Raising a lower bound with many small moment matrices: 5 electrons in 4 orbitals of the phenoxy radical with its O–C2 bond stretched to 1.45 Å

The phenoxy radical (C₆H₅O, SMILES [O]c1ccccc1, with its heavy atoms numbered from the left), with its O–C2 bond stretched from 1.24 to 1.45 Å. It lies in the yz plane. We keep 5 electrons in 4 atom-centred combinations of ROHF/6-31G orbitals of the doublet, and freeze the other 44. They are 1 = py(O), 2 = sp(O→C2), 3 = sp(C2→O), 4 = px(O).

Let a_p and b_p remove an up and a down electron from orbital p, and E_pq = a_p†a_q + b_p†b_q. Then H = Σ h_pq E_pq + ½ Σ (pq|rs) (E_pq E_rs − δ_qr E_ps) is defined by these rounded integrals, with h_pq = h_qp and (pq|rs) = (qp|rs) = (rs|pq). Any others are set to zero. That can drop small repulsion integrals, apart from their mean field, which we add to h. With that and the rounding, this H is only a model of the active space. Energies are in millihartree.
h11 = −3151, h22 = −3584, h33 = −2209, h44 = −3031, h23 = −444
(11|11) = 774, (11|22) = 769, (11|33) = 411, (11|44) = 671, (22|22) = 1013, (22|33) = 516, (22|44) = 739, (33|33) = 785, (33|44) = 400, (44|44) = 718
(12|12) = 70, (13|13) = 6, (14|14) = 36, (23|23) = 14, (24|24) = 65, (34|34) = 3
(11|23) = −9, (33|23) = 26, (44|23) = −11
(12|13) = 5, (24|34) = 2

E₀ is the lowest energy of this finite-basis H for 5 electrons with total spin 1/2. ⟨H⟩ is linear in the moments γ_pq = ⟨E_pq⟩ and Γ(pq|rs) = ⟨E_pq E_rs⟩ − δ_qr γ_ps, the spin-free one- and two-electron reduced density matrices (RDMs). As H is real, we can take the state to be real, with γ_pq = γ_qp and Γ(pq|rs) = Γ(rs|pq) = Γ(qp|sr). Minimizing ⟨H⟩ over all values of the moments that meet a chosen set of necessary conditions is a semidefinite program, and gives a lower bound (the variational 2-RDM method, or bootstrap).

Our operators are the excitations E_pq, the triplet excitations M_pq = √6 b_p†a_q, the singlet pairs S_pq = b_q a_p + b_p a_q, the triplet pairs T_pq = √6 a_q a_p, the hole pairs S† and T†, and c_p = √2 a_p and c†. The square roots only clear fractions. Averaging a state over all directions of its spin leaves γ and Γ unchanged, so we always do so, for trial states too. Then γ and Γ determine the averages of our operators' products, through ⟨a_p†a_q⟩ = γ_pq/2, ⟨a_p†b_r†b_s a_q⟩ = [2Γ(pq|rs) + Γ(ps|rq)]/6 and ⟨a_p†a_r†a_s a_q⟩ = [Γ(pq|rs) − Γ(ps|rq)]/6, and the same with a and b exchanged.

The N-representability conditions that we impose are:
- Sum rules, two for the number of electrons and one for the total spin: Σ γ_pp = 5, Σ_r Γ(pq|rr) = 4γ_pq and Σ Γ(pq|qp) = −4.
- The square O†O has ⟨O†O⟩ ≥ 0 for every real combination O of the operators in a chosen basis, so that their moment matrix ⟨A†B⟩ is positive semidefinite. It has a block for each type of operator, and the constant 1 counts as type E. Complete blocks give the P (S, T), Q (S†, T†) and G (E, M) conditions.

For a cubic operator O, the three-body terms cancel in the anticommutator {O†, O} = O†O + OO†, which we take as its square. So ⟨{O†, O}⟩ ≥ 0 is one more condition on the same moments (Erdahl). Cubic operators in the basis get blocks of their own, with entries ⟨{A†, B}⟩. The blocks Ec and Ma hold the products E_pq c_r (spin 1/2) and M_pq a_r (spin 3/2), and if complete they give the T2 condition. Sc and Ta hold S_pq c_r (spin 1/2) and T_pq a_r (spin 3/2), and give T1. Not all are independent, as S_pq c_r + S_qr c_p + S_rp c_q = 0.

This H is small enough to diagonalize, so we do that first. To make a trial state, we take the main kets of the exact lowest state, and optimize and round their amplitudes. This trial state, which we don't normalize, gives an upper bound. In its kets, pq creates the singlet pair a_p†b_q† + a_q†b_p†, pp creates a_p†b_p†, and a lone p creates a_p†.
ψ = 200|11 22 4⟩ + 190|11 23 4⟩ + 111|11 33 4⟩ + 13|11 24 3⟩ − 5|22 33 4⟩
Its energy is U ≈ −9928.310, and its correlation energy, counted from the determinant of its most occupied natural orbitals, is 20. The orbitals hold 2.00, 1.23, 0.77 and 1.00 electrons. By the gap we mean U minus the lower bound, and by a gain or loss a rise or fall of the lower bound. We also use E₀ to judge our progress and decide when to stop.

We start with every linear and quadratic operator in the basis. The bound is then −9929.447.

Small matrices are cheaper than large ones, so instead of enlarging that basis we now choose small sets of operators of one type, and require each set's own moment matrix to be positive semidefinite. Sets may overlap. A step can start a new set, extend one, or merge two, and its cost is the number of new entries below the diagonal. At each step we look for moves that would rule out the current minimizer, and shortlist them by cheap estimates that use ψ. We try each candidate by solving again, and keep the one that gains most for its cost. Those that we show or work through are picked afterwards: the best of each sort of move, and a random sample of the others. Choices are made before rounding, and ties or very near ties are broken arbitrarily. Gains, losses and computed bounds follow from the rounded gaps, so a very small gain or loss shows as zero. Moments, matrix entries, weights and other diagnostics are each rounded from unrounded values, so they can disagree in the last digits, or show as zero when small. Numbers are computed in floating point unless they are called proved. Proved bounds are rounded outwards, and the windows between them come from the printed numbers, as do percentages. By the minimizer we mean the optimal moments, taken near their analytic centre if they aren't unique.

The dual solution is a certificate: it writes ⟨H⟩ as the bound plus nonnegative terms, such as weighted squares. A term's slack is its value in ψ, so the slacks add up to the gap and show where the bound, or ψ, falls short. In a tight certificate, an operator's square can therefore have a large weight only if the operator nearly annihilates ψ. A certificate's split into squares isn't unique, so squares that we quote in different places can come from different splits.

Step 1. The gap is 1.137. We try 18 candidates, and show 5.
Slack in each block or other part of the certificate, leaving out any that rounds to zero: E 0.02, M 0.58, S 0.02, S† 0.40, T† 0.12.
Terms with most slack, taking at most one from each block: the square of M23 − 0.85 M22 − 0.57 M32 + 0.38 M33 + … with weight 144 has 0.36; the square of S11† + 0.13 S44† + 0.09 S22† + 0.08 S33† + … with weight 112 has 0.18; the square of T14† with weight 182 has 0.11.
The minimizer has Γ(12|12) = −0.022 (−0.009 in ψ; coefficient 70 in ⟨H⟩, counting every term with this moment). For A = M12a3 and B = M21a3,
⟨{A†, A}⟩ = 3γ11 − 2Γ(11|22) − 2Γ(11|33) − Γ(12|21) − Γ(13|31) + Γ(22|33) − Γ(23|32) = 0.0041
⟨{A†, B}⟩ = −3Γ(12|12) = 0.067, ⟨{B†, B}⟩ = 3γ22 − 2Γ(11|22) + Γ(11|33) − Γ(12|21) − Γ(13|31) − 2Γ(22|33) − Γ(23|32) = 0.62
So O = A − 0.1B has ⟨{O†, O}⟩ = −0.0031, against 0.0061 in ψ.
candidate | a violated O | ⟨{O†, O}⟩ | in ψ | cost | gain
start {E42c3, E43c2} | E42c3 − 0.8 E43c2 | −0.037 | 0.0011 | 1 | 0.268
start {M12a3, M21a2} | M12a3 − 0.06 M21a2 | −0.0030 | 0.0061 | 1 | 0.023
start {M12a3, M21a3} | M12a3 − 0.1 M21a3 | −0.0031 | 0.0061 | 1 | 0.024
start {M22a3, M43a4} | M22a3 + 0.06 M43a4 | −0.0088 | 0.0050 | 1 | 0.194
start {S11c2, S33c2} | S33c2 + 0.03 S11c2 | −0.0018 | 0.0021 | 1 | 0.071
We start {E42c3, E43c2}.

Step 2. The gap is 0.869. We try 18 candidates, and show 5.
The minimizer has Γ(33|33) = 0.2074 (0.2059 in ψ) and Γ(34|43) = −0.312 (−0.323 in ψ; coefficient 3 in ⟨H⟩). For A = M32a3 and B = M42a4,
⟨{A†, A}⟩ = 3γ33 − Γ(22|33) − 2Γ(23|32) − 3Γ(33|33) = 0.0045
⟨{A†, B}⟩ = −Γ(33|44) − 2Γ(34|43) = −0.156, ⟨{B†, B}⟩ = 3γ44 − Γ(22|44) − 2Γ(24|42) − 3Γ(44|44) = 3.10
So O = A + 0.05B has ⟨{O†, O}⟩ = −0.0034, against 0.0039 in ψ.
candidate | a violated O | ⟨{O†, O}⟩ | in ψ | cost | gain
start {M22a3, M43a4} | M22a3 + 0.05 M43a4 | −0.0029 | 0.0041 | 1 | 0.017
start {M22a4, M33a4} | M33a4 + 0.9 M22a4 | −0.018 | 0.0018 | 1 | 0.607
start {M23a4, M32a4, M33a4} | M23a4 + M32a4 − 0.5 M33a4 | −0.026 | <0.0001 | 3 | 0.277
start {M32a3, M42a4} | M32a3 + 0.05 M42a4 | −0.0034 | 0.0039 | 1 | 0.076
start {S13c2, S23c1} | S13c2 + 0.5 S23c1 | −0.0070 | 0.0021 | 1 | 0.314
We start {M22a4, M33a4}.

Step 3. The gap is 0.262. We try 18 candidates, and show 5.
Slack by part: E 0.013, M 0.012, S 0.076, S† 0.081, T† 0.026, Ec 0.053, Ma 0.001.
candidate | a violated O | ⟨{O†, O}⟩ | in ψ | cost | gain
add E42c2 to {E42c3, E43c2} | E42c3 − 0.8 E43c2 − 0.03 E42c2 | −0.00036 | 0.0014 | 2 | 0.015
add E43c3 to {E42c3, E43c2} | E42c3 − 0.8 E43c2 + 0.03 E43c3 | −0.00039 | 0.0014 | 2 | 0.016
add M32a4 to {M22a4, M33a4} | M33a4 + 0.93 M22a4 − 0.01 M32a4 | −0.00017 | 0.00012 | 2 | 0.015
start {S11c2, S11c3, S22c3, S33c2} | S22c3 − 0.9 S33c2 − 0.3 S11c3 + 0.22 S11c2 | −0.0073 | 0.0043 | 6 | 0.081
start {S22c4, S24c3, S33c4, S34c2} | S24c3 + 0.6 S22c4 − 0.6 S33c4 − 0.3 S34c2 | −0.044 | 0.0014 | 6 | 0.026
We start {S11c2, S11c3, S22c3, S33c2}.

Step 4. The gap is 0.181. We try 14 candidates, and show 7.
Slack by part: E 0.007, M 0.025, S 0.017, S† 0.058, T† 0.006, Ec 0.044, Ma 0.001, Sc 0.023.
Terms with most slack: the square of E42c3 − 0.8 E43c2 with weight 41 has 0.044; the square of S24† + 0.69 S34† with weight 3.3 has 0.042; the square of M23 − 0.93 M32 + 0.81 M33 − 0.81 M22 + … with weight 33 has 0.025.
The minimizer has Γ(24|43) = −0.469 (−0.461 in ψ; coefficient 4 in ⟨H⟩) and Γ(24|42) = −0.677 (−0.673 in ψ; coefficient 65 in ⟨H⟩). For A = E42c3, B = E42c2, C = E43c3 and D = E43c2,
⟨{A†, A}⟩ = 2γ44 + Γ(22|33) + 2Γ(24|42) − Γ(33|44) = 0.443
⟨{A†, B}⟩ = Γ(22|23) − Γ(23|44) − Γ(24|43) = 0.128, ⟨{B†, B}⟩ = γ44 + Γ(22|22) − Γ(22|44) = 0.438
⟨{A†, C}⟩ = Γ(23|33) + Γ(24|43) = −0.128, ⟨{B†, C}⟩ = Γ(23|23) = 0.371, ⟨{C†, C}⟩ = γ44 + Γ(33|33) − Γ(33|44) = 0.438
⟨{A†, D}⟩ = −γ44 + Γ(23|32) − Γ(24|42) − Γ(34|43) = 0.554, ⟨{B†, D}⟩ = Γ(22|23) + Γ(24|43) = 0.143, ⟨{C†, D}⟩ = Γ(23|33) − Γ(23|44) − Γ(24|43) = −0.144, ⟨{D†, D}⟩ = 2γ44 + Γ(22|33) − Γ(22|44) + 2Γ(34|43) = 0.692
So O = A − 0.7B + 0.7C − 0.5D has ⟨{O†, O}⟩ = −0.030, against 0.0009 in ψ.
candidate | a violated O | ⟨{O†, O}⟩ | in ψ | cost | gain
add E43c3 to {E42c3, E43c2} | E42c3 − 0.8 E43c2 + 0.03 E43c3 | −0.00042 | 0.0014 | 2 | 0.019
start {E42c2, E42c3, E43c2, E43c3} | E42c3 − 0.7 E42c2 + 0.7 E43c3 − 0.5 E43c2 | −0.030 | 0.0009 | 6 | 0.045
start {M23a4, M32a4, M33a4} | M23a4 + M32a4 − 0.5 M33a4 | −0.015 | <0.0001 | 3 | 0.045
start {S22c4, S24c3, S33c4} | S24c3 + 0.9 S22c4 − 0.9 S33c4 | −0.056 | 0.0020 | 3 | 0.048
start {S23c4, S24c3} | S24c3 + 0.44 S23c4 | −0.0013 | 0.00042 | 1 | 0.048
start {S23c4, S34c2} | S34c2 + 0.56 S23c4 | −0.0013 | 0.00042 | 1 | 0.048
start {S24c3, S34c2} | S24c3 − 0.8 S34c2 | −0.0043 | 0.0011 | 1 | 0.048
We start {S23c4, S24c3}.

Step 5. The gap is 0.133. We try 18 candidates, and show 6.
candidate | a violated O | ⟨{O†, O}⟩ | in ψ | cost | gain
add M32a4 to {M22a4, M33a4} | M33a4 + 0.93 M22a4 − 0.01 M32a4 | −0.00020 | 0.00012 | 2 | 0.019
start {M23a4, M32a4, M33a4} | M23a4 + M32a4 − 0.5 M33a4 | −0.017 | <0.0001 | 3 | 0.035
start {S13c2, S22c1, S33c1} | S33c1 − 0.6 S22c1 − 0.1 S13c2 | −0.00025 | 0.000023 | 3 | 0.001
start {S22c1, S23c1, S33c1} | S33c1 − 0.87 S22c1 + 0.34 S23c1 | −0.00054 | 0.000025 | 3 | 0.009
start {S22c1, S33c1} | S33c1 − 0.556 S22c1 | −0.00020 | 0.000003 | 1 | 0.001
start {S22c4, S24c3, S33c4, S34c2} | S24c3 + 0.6 S22c4 − 0.6 S33c4 − 0.3 S34c2 | −0.052 | 0.0014 | 6 | 0.036
We start {M23a4, M32a4, M33a4}.

Step 6. The gap is 0.098. We try 16 candidates, and show 4.
Slack by part: E 0.002, M 0.009, S 0.014, S† 0.002, Ec 0.022, Ma 0.001, Sc 0.048.
For A = S33c1, B = S22c1 and C = S13c2,
⟨{A†, A}⟩ = 8 − 4γ11 − 8γ33 + 4Γ(11|33) + 4Γ(33|33) = 0.82602
⟨{A†, B}⟩ = 4Γ(23|23) = 1.48604, ⟨{B†, B}⟩ = 8 − 4γ11 − 8γ22 + 4Γ(11|22) + 4Γ(22|22) = 2.6722
⟨{A†, C}⟩ = 2γ23 + 2Γ(12|31) − 2Γ(23|33) = −0.6808, ⟨{B†, C}⟩ = 2γ23 − 2Γ(11|23) − 2Γ(12|31) − 2Γ(22|23) = −1.2230, ⟨{C†, C}⟩ = 4 − 2γ11 − 2γ22 − 2γ33 + Γ(11|22) + 2Γ(11|33) + 2Γ(13|31) + Γ(22|33) = 0.563
So O = A − 0.45B + 0.22C has ⟨{O†, O}⟩ = −0.00044, against 0.00015 in ψ.
candidate | a violated O | ⟨{O†, O}⟩ | in ψ | cost | gain
merge {M22a4, M33a4} and {M23a4, M32a4, M33a4} | M33a4 + 0.64 M22a4 − 0.62 M23a4 − 0.62 M32a4 | −0.00053 | 0.000002 | 2 | 0.001
add M11a4 to {M22a4, M33a4} | M33a4 + 0.93 M22a4 + 0.4 M11a4 | −0.00016 | 0.000005 | 2 | 0.002
start {S13c2, S22c1, S33c1} | S33c1 − 0.45 S22c1 + 0.22 S13c2 | −0.00044 | 0.00015 | 3 | 0.005
start {S22c1, S33c1} | S33c1 − 0.56 S22c1 | −0.00035 | 0.000067 | 1 | 0.005
We start {S22c1, S33c1}.

Step 7. The gap is 0.093. We try 10 candidates, and show 7.
Terms with most slack: the square of S24c3 + 0.44 S23c4 with weight 106 has 0.034; the square of S33c2 + 0.1 S11c3 − 0.1 S22c3 − 0.06 S11c2 with weight 77 has 0.018.
candidate | a violated O | ⟨{O†, O}⟩ | in ψ | cost | gain
merge {M22a4, M33a4} and {M23a4, M32a4, M33a4} | M33a4 + 0.64 M22a4 − 0.62 M23a4 − 0.62 M32a4 | −0.00053 | 0.000002 | 2 | 0.001
add M42a3 to {M23a4, M32a4, M33a4} | M23a4 + M32a4 − 0.504 M33a4 + 0.2 M42a3 | −0.000067 | 0.000027 | 3 | 0.000
add S44c2 to {S11c2, S11c3, S22c3, S33c2} | S22c3 − 0.103 S11c3 + 0.1 S44c2 + 0.096 S11c2 | −0.000047 | 0.00027 | 4 | 0.001
add S12c3 to {S22c1, S33c1} | S33c1 − 0.64 S22c1 − 0.18 S12c3 | −0.000070 | 0.000084 | 2 | 0.001
add S13c2 to {S22c1, S33c1} | (no short one found with round coefficients and a sizeable violation) | – | – | 2 | 0.000
add S23c1 to {S22c1, S33c1} | S22c1 − S33c1 − 0.49 S23c1 | −0.00041 | 0.000056 | 2 | 0.005
start {E11c4, E14c1} | E14c1 + 0.5 E11c4 | −0.00017 | 0 | 1 | 0.000
We add S23c1 to {S22c1, S33c1}.

Step 8. The gap is 0.088. We try 14 candidates, and show 8.
candidate | a violated O | ⟨{O†, O}⟩ | in ψ | cost | gain
merge {M22a4, M33a4} and {M23a4, M32a4, M33a4} | M33a4 + 0.64 M22a4 − 0.62 M23a4 − 0.62 M32a4 | −0.00055 | 0.000002 | 2 | 0.001
add M11a4 to {M23a4, M32a4, M33a4} | M23a4 + M32a4 − 0.8 M11a4 − 0.5 M33a4 | −0.00068 | 0.000013 | 3 | 0.002
add M22a4 to {M23a4, M32a4, M33a4} | M33a4 + 0.64 M22a4 − 0.62 M23a4 − 0.62 M32a4 | −0.00055 | 0.000002 | 3 | 0.001
add S44c1 to {S22c1, S23c1, S33c1} | S22c1 − 0.82 S33c1 − 0.596 S23c1 + 0.3 S44c1 | −0.00012 | 0.000010 | 3 | 0.002
start {E11c4, E14c1} | E14c1 + 0.5 E11c4 | −0.00031 | 0 | 1 | 0.001
start {M11a2, M11a3} | M11a3 − 0.6 M11a2 | −0.00019 | 0 | 1 | 0.000
start {S11c3, S22c3, S33c2, S44c3} | S33c2 + 0.6 S22c3 + 0.2 S44c3 + 0.035 S11c3 | −0.000059 | 0.00020 | 6 | 0.001
start {S12c3, S22c1, S33c1} | S33c1 − 0.67 S22c1 − 0.25 S12c3 | −0.00011 | 0.00013 | 3 | 0.001
We add S44c1 to {S22c1, S23c1, S33c1}.

Step 9. The gap is 0.086. We try 12 candidates, and show 5.
For A = S24c3, B = S34c2, C = S22c4 and D = S33c4,
⟨{A†, A}⟩ = 4 − 2γ22 − 2γ33 − 2γ44 + Γ(22|33) + 2Γ(22|44) + 2Γ(24|42) + Γ(33|44) = 0.44375
⟨{A†, B}⟩ = −2 + γ22 + γ33 + γ44 − Γ(22|44) + Γ(23|32) − Γ(24|42) − Γ(33|44) − Γ(34|43) = 0.55358, ⟨{B†, B}⟩ = 4 − 2γ22 − 2γ33 − 2γ44 + Γ(22|33) + Γ(22|44) + 2Γ(33|44) + 2Γ(34|43) = 0.69061
⟨{A†, C}⟩ = 2γ23 − 2Γ(22|23) + 2Γ(24|43) = −0.24197, ⟨{B†, C}⟩ = 2γ23 − 2Γ(22|23) − 2Γ(23|44) − 2Γ(24|43) = −0.30139, ⟨{C†, C}⟩ = 8 − 8γ22 − 4γ44 + 4Γ(22|22) + 4Γ(22|44) = 1.7502
⟨{A†, D}⟩ = 2γ23 − 2Γ(23|33) − 2Γ(23|44) − 2Γ(24|43) = 0.24197, ⟨{B†, D}⟩ = 2γ23 − 2Γ(23|33) + 2Γ(24|43) = 0.30139, ⟨{C†, D}⟩ = 4Γ(23|23) = 1.4856, ⟨{D†, D}⟩ = 8 − 8γ33 − 4γ44 + 4Γ(33|33) + 4Γ(33|44) = 1.7502
So O = A − 0.59B + 0.24C − 0.24D has ⟨{O†, O}⟩ = −0.00018, against 0.00094 in ψ.
candidate | a violated O | ⟨{O†, O}⟩ | in ψ | cost | gain
merge {M22a4, M33a4} and {M23a4, M32a4, M33a4} | M33a4 + 0.64 M22a4 − 0.62 M23a4 − 0.62 M32a4 | −0.00052 | 0.000002 | 2 | 0.001
add M11a4 to {M23a4, M32a4, M33a4} | M23a4 + M32a4 − 0.7 M11a4 − 0.5 M33a4 | −0.0010 | 0.00001 | 3 | 0.002
add S12c3 to {S22c1, S23c1, S33c1, S44c1} | S33c1 − 0.725 S22c1 − 0.37 S12c3 | −0.00030 | 0.00029 | 4 | 0.002
start {E11c4, E14c1} | E14c1 + 0.5 E11c4 | −0.00012 | 0 | 1 | 0.000
start {S22c4, S24c3, S33c4, S34c2} | S24c3 − 0.59 S34c2 + 0.24 S22c4 − 0.24 S33c4 | −0.00018 | 0.00094 | 6 | 0.001
We merge {M22a4, M33a4} and {M23a4, M32a4, M33a4}.

Step 10. The gap is 0.085. We try 11 candidates, and show 6.
candidate | a violated O | ⟨{O†, O}⟩ | in ψ | cost | gain
add M11a4 to {M22a4, M23a4, M32a4, M33a4} | M23a4 + M32a4 − 0.8 M11a4 − 0.5 M33a4 | −0.00070 | 0.000013 | 4 | 0.001
add S44c3 to {S11c2, S11c3, S22c3, S33c2} | S33c2 + 0.6 S22c3 + 0.2 S44c3 + 0.034 S11c3 | −0.000062 | 0.00015 | 4 | 0.002
add S12c3 to {S22c1, S23c1, S33c1, S44c1} | S33c1 − 0.72 S22c1 − 0.36 S12c3 | −0.00027 | 0.00027 | 4 | 0.002
start {E11c4, E14c1} | E14c1 + 0.5 E11c4 | −0.00011 | 0 | 1 | 0.000
start {M11a4, M22a4, M33a4} | M33a4 + 0.93 M22a4 + 0.3 M11a4 | −0.000081 | 0.0000045 | 3 | 0.001
start {M11a4, M23a4, M32a4, M33a4} | M23a4 + M32a4 − 0.8 M11a4 − 0.5 M33a4 | −0.00070 | 0.000013 | 6 | 0.001
We add S44c3 to {S11c2, S11c3, S22c3, S33c2}.

Step 11. The gap is 0.083. We try 9 candidates, and show 6.
For A = M11a3 and B = M11a2,
⟨{A†, A}⟩ = 3γ11 − 3Γ(11|11) − Γ(11|33) − 2Γ(13|31) = 0.00009
⟨{A†, B}⟩ = −Γ(11|23) − 2Γ(12|31) = 0.00033, ⟨{B†, B}⟩ = 3γ11 − 3Γ(11|11) − Γ(11|22) − 2Γ(12|21) = 0.00040
So O = A − 0.6B has ⟨{O†, O}⟩ = −0.00016, against 0 in ψ.
candidate | a violated O | ⟨{O†, O}⟩ | in ψ | cost | gain
add M11a4 to {M22a4, M23a4, M32a4, M33a4} | M23a4 + M32a4 − 0.8 M11a4 − 0.5 M33a4 | −0.00039 | 0.000013 | 4 | 0.000
add S12c3 to {S22c1, S23c1, S33c1, S44c1} | S33c1 − 0.667 S22c1 − 0.24 S12c3 | −0.00012 | 0.00013 | 4 | 0.000
start {E11c4, E14c1} | E14c1 + 0.5 E11c4 | −0.00027 | 0 | 1 | 0.000
start {M11a2, M11a3} | M11a3 − 0.6 M11a2 | −0.00016 | 0 | 1 | 0.000
start {M11a4, M22a4, M33a4} | M33a4 + 0.93 M22a4 + 0.3 M11a4 | −0.00010 | 0.000005 | 3 | 0.000
start {S12c3, S22c1, S33c1} | S33c1 − 0.667 S22c1 − 0.24 S12c3 | −0.00012 | 0.00013 | 3 | 0.000
We add M11a4 to {M22a4, M23a4, M32a4, M33a4}.

Step 12. The gap is 0.083. We try 3 candidates.
For A = S24c3, B = S34c2, C = S22c4 and D = S33c4,
⟨{A†, A}⟩ = 4 − 2γ22 − 2γ33 − 2γ44 + Γ(22|33) + 2Γ(22|44) + 2Γ(24|42) + Γ(33|44) = 0.443853
⟨{A†, B}⟩ = −2 + γ22 + γ33 + γ44 − Γ(22|44) + Γ(23|32) − Γ(24|42) − Γ(33|44) − Γ(34|43) = 0.553591, ⟨{B†, B}⟩ = 4 − 2γ22 − 2γ33 − 2γ44 + Γ(22|33) + Γ(22|44) + 2Γ(33|44) + 2Γ(34|43) = 0.690460
⟨{A†, C}⟩ = 2γ23 − 2Γ(22|23) + 2Γ(24|43) = −0.24166, ⟨{B†, C}⟩ = 2γ23 − 2Γ(22|23) − 2Γ(23|44) − 2Γ(24|43) = −0.30167, ⟨{C†, C}⟩ = 8 − 8γ22 − 4γ44 + 4Γ(22|22) + 4Γ(22|44) = 1.7502
⟨{A†, D}⟩ = 2γ23 − 2Γ(23|33) − 2Γ(23|44) − 2Γ(24|43) = 0.24169, ⟨{B†, D}⟩ = 2γ23 − 2Γ(23|33) + 2Γ(24|43) = 0.30170, ⟨{C†, D}⟩ = 4Γ(23|23) = 1.4856, ⟨{D†, D}⟩ = 8 − 8γ33 − 4γ44 + 4Γ(33|33) + 4Γ(33|44) = 1.7502
So O = A − 0.96B − 0.18C + 0.18D has ⟨{O†, O}⟩ = −0.000086, against 0.0013 in ψ.
candidate | a violated O | ⟨{O†, O}⟩ | in ψ | cost | gain
add S12c3 to {S22c1, S23c1, S33c1, S44c1} | (no short one found with round coefficients and a sizeable violation) | – | – | 4 | 0.000
start {E11c2, E11c3, E12c1, E13c1} | E12c1 + 0.6 E13c1 + 0.5 E11c2 + 0.3 E11c3 | −0.00010 | 0 | 6 | 0.000
start {S22c4, S24c3, S33c4, S34c2} | S24c3 − 0.96 S34c2 − 0.18 S22c4 + 0.18 S33c4 | −0.000086 | 0.0013 | 6 | 0.002
We start {S22c4, S24c3, S33c4, S34c2}.

We stop here, because our limited search finds no candidate that gains much for its cost, though a wider one might. We end with 6 sets and 34 entries, for which the bound is −9928.391 and the gap is 0.081:
set | loss if removed
E42c3, E43c2 | 0.000
M11a4, M22a4, M23a4, M32a4, M33a4 | 0.233
S23c4, S24c3 | 0.000
S22c1, S23c1, S33c1, S44c1 | 0.010
S11c2, S11c3, S22c3, S33c2, S44c3 | 0.023
S22c4, S24c3, S33c4, S34c2 | 0.002
Merging all the sets of each type would take 102 entries and leave a gap of 0.081.

Completing every cubic block would leave a gap of 0.014.

The sum-of-squares certificate for the conditions that we chose, rounded to rational numbers and verified in exact arithmetic, proves E₀ ≥ −9928.392. These are some of its main squares:
weight | operator | slack
117 | E23 − 0.96 E22 + 0.87 E33 − 0.56 E32 + … | 0.001
93 | S23† + 0.91 S22† + 0.41 S33† + 0.16 S11† + … | 0.0003
37 | M23 + 0.7 M33 − 0.68 M32 − 0.65 M22 + … | 0.015
78 | M33a4 + 0.87 M22a4 − 0.14 M23a4 − 0.14 M32a4 + … | 0.001
35 | S24c3 − 0.92 S34c2 − 0.13 S22c4 + 0.13 S33c4 | 0.043
24 | S33c1 − 0.96 S22c1 + 0.44 S23c1 − 0.09 S44c1 | <0.0001
To see why M33a4 and M22a4 go together, note that M33a4|11 23 4⟩ = −M22a4|11 23 4⟩ and M33a4|11 24 3⟩ = M22a4|11 23 4⟩. In ψ, |11 23 4⟩ and |11 24 3⟩ have amplitudes 190 and 13, so they cancel in M33a4 + 0.93 M22a4. Its square averages to less than 0.001 in ψ, against 1.6 for M33a4 alone.
Note that S24c3|11 23 4⟩ = S34c2|11 23 4⟩ and S24c3|11 24 3⟩ = −2 S34c2|11 23 4⟩. In ψ, |11 23 4⟩ and |11 24 3⟩ have amplitudes 190 and 13, so they cancel in S24c3 − 0.86 S34c2. Its square averages to 0.0030 in ψ, against 0.45 for S24c3 alone.
Note that S33c1|11 33 4⟩ = S22c1|11 22 4⟩. These kets have amplitudes 111 and 200 in ψ, so they cancel in S33c1 − 0.56 S22c1. Its square averages to 0.0001 in ψ, against 0.82 for S33c1 alone.

With the trial state, we have proved −9928.392 ≤ E₀ ≤ −9928.310, a window of 0.082, or 0.41% of ψ's correlation energy. Our earlier diagonalization gave E₀ ≈ −9928.315, so the lower bound is off by 0.077 and the upper by 0.005.